One electron on the bare nuclei of C₃H₅BO₂ (SMILES CC#CB(O)O)

The 11 nuclei of C₃H₅BO₂ are fixed by this idealized Z-matrix, in bohr and degrees:
C1
C2 C1 2.75
C3 C2 2.3 C1 180
B4 C3 2.9 C2 180
O5 B4 2.75 C3 120
O6 B4 2.75 C3 120 O5 180
H7 C1 2.1 C2 109 O5 −75
H8 C1 2.1 C2 109 H7 120
H9 C1 2.1 C2 109 H7 −120
H10 O5 1.85 B4 105 C3 −90
H11 O6 1.85 B4 105 C3 90
One nonrelativistic electron in ℝ³ has H = −½Δ − Σ Zᵢ/rᵢ in atomic units. We enclose the deepest levels of this ion, C₃H₅BO₂⁴³⁺.

Bounds are rounded outwards (lower ones down, upper ones up). Percentages come from the printed numbers.

Near a nucleus Z, the other 10 attract by Φ + U₁ + U₂ + …, where the multipole Uₗ has the angular mean square (Mₗrˡ)²/(2l+1), so M₁ is the field. Its 1s level should be near e = −Z²/2 − Φ. Distances are shown rounded, but all sums use them unrounded.
C1: Φ = 6/2.75 + 6/5.05 + 5/7.95 + 2×8/9.62 + 3×1/2.1 + 2×1/10.1 ≈ 7.287, so e ≈ −25.287. The fields, 0.79 from C2, 0.24 from C3, 0.23 from H7, 0.23 from H8 and 6 more, combine to M₁ = 1.07; M₂ = 0.252 and M₃ = 0.207.
C2: Φ = 6/2.75 + 6/2.3 + 5/5.2 + 2×8/6.99 + 3×1/3.97 + 2×1/7.58 ≈ 9.060, so e ≈ −27.060. The fields, 1.1 from C3, 0.79 from C1, 0.18 from B4, 0.16 from O5 and 6 more, combine to M₁ = 0.700; M₂ = 0.889 and M₃ = 0.117.
C3: Φ = 6/5.05 + 6/2.3 + 5/2.9 + 2×8/4.89 + 3×1/6.07 + 2×1/5.60 ≈ 9.642, so e ≈ −27.642. The fields, 1.1 from C2, 0.59 from B4, 0.33 from O5, 0.33 from O6 and 6 more, combine to M₁ = 0.218; M₂ = 0.850 and M₃ = 0.145.
B4: Φ = 6/7.95 + 6/5.2 + 6/2.9 + 2×8/2.75 + 3×1/8.86 + 2×1/3.69 ≈ 10.676, so e ≈ −23.176. The fields, 1.1 from O5, 1.1 from O6, 0.71 from C3, 0.22 from C2 and 6 more, combine to M₁ = 0.090; M₂ = 0.549 and M₃ = 0.303.
O5: Φ = 6/9.62 + 6/6.99 + 6/4.89 + 5/2.75 + 8/4.76 + 1/10.4 + 1/10.2 + 1/10.9 + 1/1.85 + 1/5.48 ≈ 7.215, so e ≈ −39.215. The fields, 0.66 from B4, 0.35 from O6, 0.29 from H10, 0.25 from C3 and 6 more, combine to M₁ = 1.33; M₂ = 0.288 and M₃ = 0.152.
O6: Φ = 6/9.62 + 6/6.99 + 6/4.89 + 5/2.75 + 8/4.76 + 1/10.6 + 1/10.8 + 1/10.0 + 1/5.48 + 1/1.85 ≈ 7.215, so e ≈ −39.215. The fields, 0.66 from B4, 0.35 from O5, 0.29 from H11, 0.25 from C3 and 6 more, combine to M₁ = 1.33; M₂ = 0.288 and M₃ = 0.152.

Cutting space into disjoint balls and their exterior, with Neumann conditions, lowers every level. For a nucleus alone in a ball of radius d, the slopes of hydrogen's regular s and p solutions at Zd give floors, in units of Z²: O (d = 1.1) has its first two levels above −0.501×64 and −0.151×64; C (d = 0.9) has its first two levels above −0.504×36 and −0.183×36; B (d = 0.9) has its first two levels above −0.514×25 and −0.198×25; H (d = 0.6) has no level under −2.557. In B4's ball the others attract by at most Σ Z/(distance − 0.9) ≈ 6/7.05 + 6/4.3 + 6/2 + 2×8/1.85 + 3×1/7.96 + 2×1/2.79, which rounds up to 15.0. The exterior's potential is harmonic, so it is lowest on some ball's surface. For each ball, here are that attraction, the floors under its first two levels, and the floor under the potential on its surface.
ball | others | first | second | surface
C1 | 10.0 | −28.2 | −16.6 | −16.7
C2 | 12.6 | −30.8 | −19.2 | −19.3
C3 | 13.3 | −31.5 | −19.9 | −20.0
B4 | 15.0 | −27.9 | −20.0 | −20.6
O5, O6 | 10.4 | −42.5 | −20.1 | −17.7
H10 (the worst H) | 12.9 | −15.5 | – | −14.6
So at most 6 levels lie under ρ = −20.6, set by B4's surface, and the ground energy is at least −42.5, against −968 for the united atom.

With that count, Temple's lower bound lies about σ²/(−20.6 − e) under the energy of a trial function with variance σ². A plain 1s has σ² ≈ M₁²/Z² + 9M₂²/2Z⁴ + 45M₃²/Z⁶. The factor 1 + Σ Uₗ(1/(lZ²) + r/((l+1)Z)), over l ≤ L, cancels those multipoles and gains about 9M₁²/4Z⁴ + 15M₂²/2Z⁶ + 525M₃²/8Z⁸.
C1: σ² ≈ 1.07²/36 + 0.252²/288 + 0.207²/1037 ≈ 0.032, and with every remainder bounded it is at most 0.033, costing 0.033/4.69 = 0.0070. Polarizing gains 0.0020 + 1.0×10⁻⁵ + 1.7×10⁻⁶, and leaves σ² ≤ 0.00045, 0.00011, 5.0×10⁻⁵ for L = 1, 2, 3.
C2: σ² ≈ 0.700²/36 + 0.889²/288 + 0.117²/1037 ≈ 0.016, and with every remainder bounded it is at most 0.017, costing 0.017/6.46 = 0.0026. Polarizing gains 0.00085 + 0.00013 + 5.3×10⁻⁷, and leaves σ² ≤ 0.0031, 7.4×10⁻⁵, 4.5×10⁻⁵ for L = 1, 2, 3.
C3: σ² ≈ 0.218²/36 + 0.850²/288 + 0.145²/1037 ≈ 0.0038, and with every remainder bounded it is at most 0.0040, costing 0.0040/7.04 = 0.00057. Polarizing gains 8.3×10⁻⁵ + 0.00012 + 8.2×10⁻⁷, and leaves σ² ≤ 0.0027, 5.0×10⁻⁵, 2.1×10⁻⁵ for L = 1, 2, 3.
B4: σ² ≈ 0.090²/25 + 0.549²/139 + 0.303²/347 ≈ 0.0028, and with every remainder bounded it is at most 0.0030, costing 0.0030/2.58 = 0.0012. Polarizing gains 2.9×10⁻⁵ + 0.00014 + 1.5×10⁻⁵, and leaves σ² ≤ 0.0027, 0.00038, 4.5×10⁻⁵ for L = 1, 2, 3.
O5: σ² ≈ 1.33²/64 + 0.288²/910 + 0.152²/5825 ≈ 0.028, and with every remainder bounded it is at most 0.028, costing 0.028/18.6 = 0.0015. Polarizing gains 0.00097 + 2.4×10⁻⁶ + 9.0×10⁻⁸, and leaves σ² ≤ 0.00014, 1.3×10⁻⁵, 7.7×10⁻⁶ for L = 1, 2, 3.
O6: σ² ≈ 1.33²/64 + 0.288²/910 + 0.152²/5825 ≈ 0.028, and with every remainder bounded it is at most 0.028, costing 0.028/18.6 = 0.0015. Polarizing gains 0.00097 + 2.4×10⁻⁶ + 9.0×10⁻⁸, and leaves σ² ≤ 0.00013, 1.3×10⁻⁵, 7.7×10⁻⁶ for L = 1, 2, 3.

Lehmann's method treats the 6 functions together: if (H−λ)(H−ρ) is negative on the span of m of them, m levels lie between λ and ρ. Terms between sites are bounded by Cauchy–Schwarz. This and Ritz's upper bounds take 0.8 s of interval arithmetic. The table has each level's enclosure without polarization, its widths before rounding as L grows, and the best enclosure.
level | near | L=0 | widths at L=1, 2, 3 | best | width/Φ
1 | O6 | [−39.2164, −39.2149] | 7×10⁻⁶, 6×10⁻⁷, 4×10⁻⁷ | [−39.2158755, −39.2158751] | 6×10⁻⁶%
2 | O5 | [−39.2164, −39.2148] | 7×10⁻⁶, 6×10⁻⁷, 4×10⁻⁷ | [−39.2158552, −39.2158547] | 7×10⁻⁶%
3 | C3 | [−27.64247, −27.64189] | 0.0004, 1×10⁻⁵, 7×10⁻⁶ | [−27.642103, −27.642094] | 9×10⁻⁵%
4 | C2 | [−27.0629, −27.0602] | 0.0005, 2×10⁻⁵, 1×10⁻⁵ | [−27.06126, −27.06124] | 0.0002%
5 | C1 | [−25.2944, −25.2874] | 0.0001, 2×10⁻⁵, 1×10⁻⁵ | [−25.28948, −25.28946] | 0.0003%
6 | B4 | [−23.1775, −23.1763] | 0.001, 0.0001, 2×10⁻⁵ | [−23.17652, −23.17648] | 0.0004%

The C levels spread over at least 2.35, from C3 up to C1. To more digits C1's e is in [−25.2874502, −25.2874501], so level 5 lies between 0.00200 and 0.00203 below it. The balls' −42.5 was 8.4% too low.